Frenkel–Kontorova chain in the potential 0.6(1 − cos x) + 0.1(1 − cos 2x)

An infinite classical chain has atoms at real positions xᵢ, measured as phases of the substrate (radians in H), and H = Σ [W(xᵢ₊₁ − xᵢ) + V(xᵢ)], with W(d) = (d − a)²/2 and V(x) = 0.6(1 − cos x) + 0.1(1 − cos 2x). Bound the least energy per site, E₀, over all configurations and mean spacings, for a = 35°, 60°, 85°, 105°, 150° and 165°.

Bounds are rounded outwards (lower ones down, upper ones up). Gaps come from the printed bounds.

Give the link from x to y the energy W(y − x) + (V(x) + V(y))/2 + u(y) − u(x). For any bounded u the last two terms telescope, so the cheapest link bounds E₀ from below. The symmetry (x, y) → (−y, −x) allows an odd u, so take u = Σ bₘ sin mx, with m = 1 to n. A linear program chooses the bₘ, and interval arithmetic on a refined grid, with a bound on the curvature between its points, proves each minimum. By periodicity only |y − x − a| ≤ π matters.

For a = 35°, the trial state, from a search of periodic ones, has every x = 0°. It gives E₀ ≤ 0.18658, while states with mean steps of 51.4° and 60° lie 228% and 273% higher (such comparisons use unrounded energies, and omit rivals with periods over 7 sites, which can lie closer or slightly lower). With u = 0 a cheapest link runs from about −14° to 14°, and changes sin x by 0.48, which a chain cannot do on average. Percentages are relative to the upper bound.

n | bₘ | lower bound | gap
0 | – | 0.0369 | 80%
1 | 0.6 | 0.18653 | 0.027%

For a = 60°, the trial state has every x = 0°. It gives E₀ ≤ 0.54832, while states with mean steps of 51.4° and 60° lie 6.2% and 9.6% higher. With u = 0 a cheapest link runs from about −24° to 24°, and changes sin x by 0.81.

n | bₘ | lower bound | gap
0 | – | 0.106 | 81%
1 | 0.57 | 0.4552 | 17%
2 | 0.594, 0.097 | 0.5205 | 5.1%
3 | 0.617, 0.108, 0.041 | 0.54485 | 0.63%
5 | not listed | 0.54827 | 0.0091%

For a = 85°, the trial state takes x = 0°, 59.4°, 158.5°, 262.4°, 335.2°, 384.8°, 457.6°, 561.5°, 660.6° and repeats 720° further on, a mean step of 80°. It gives E₀ ≤ 0.64375, while states with mean steps of 90° and 72° lie 1.0% and 1.4% higher. With u = 0 a cheapest link runs from about −35° to 35°, and changes sin x by 1.1. A step is skipped if the linear program's unrounded optimum gains under 0.1% on the step before.

n | bₘ | lower bound | gap
0 | – | 0.208 | 68%
1 | 0.36 | 0.5798 | 9.9%
2 | 0.35, 0.03 | 0.6190 | 3.8%
3 | 0.344, 0.028, 0.016 | 0.64150 | 0.35%
5 | – | gains under 0.1% | –
8 | not listed | 0.64306 | 0.11%

For a = 105°, the trial state takes x = 0°, 83.9°, 204.5°, 319.4°, 400.6°, 515.5°, 636.1° and repeats 720° further on, a mean step of 102.9°. It gives E₀ ≤ 0.65899, while states with mean steps of 90° and 120° lie 3.3% and 3.8% higher. With u = 0 a cheapest link runs from about −44° to 44°, and changes sin x by 1.4.

n | bₘ | lower bound | gap
0 | – | 0.308 | 53%
1 | 0.25 | 0.6385 | 3.1%
2 | 0.2417, 0.0074 | 0.6425 | 2.5%
3 | 0.236, 0.003, 0.016 | 0.65214 | 1.0%
5 | not listed | 0.65774 | 0.19%
8 | not listed | 0.65883 | 0.024%

For a = 150°, the trial state has 12 relaxed values of x (not listed) and repeats 1800° further on, a mean step of 150°. It gives E₀ ≤ 0.66864, while states with mean steps of 154.3° and 144° lie 0.15% and 0.60% higher. With u = 0 a cheapest link runs from about −115° to 24°, and changes sin x by 1.3.

n | bₘ | lower bound | gap
0 | – | 0.5698 | 15%
1 | 0.07 | 0.6121 | 8.5%
2 | 0.086, −0.050 | 0.6461 | 3.4%
3 | 0.098, −0.056, −0.013 | 0.6583 | 1.5%
5 | not listed | 0.66756 | 0.16%

For a = 165°, the trial state takes x = 180°, 360° and repeats 360° further on, a mean step of 180°. It gives E₀ ≤ 0.63427, while states with mean steps of 154.3° and 144° lie 7.9% and 16% higher. With u = 0 a cheapest link runs from about −157° to 5°, and changes sin x by 0.48.

n | bₘ | lower bound | gap
0 | – | 0.5946 | 6.3%
1 | 0.04 | 0.6029 | 4.9%
2 | 0.030, −0.074 | 0.62683 | 1.2%
3 | 0.0668, −0.1276, −0.0220 | 0.63412 | 0.024%

The lower bounds took 7 s.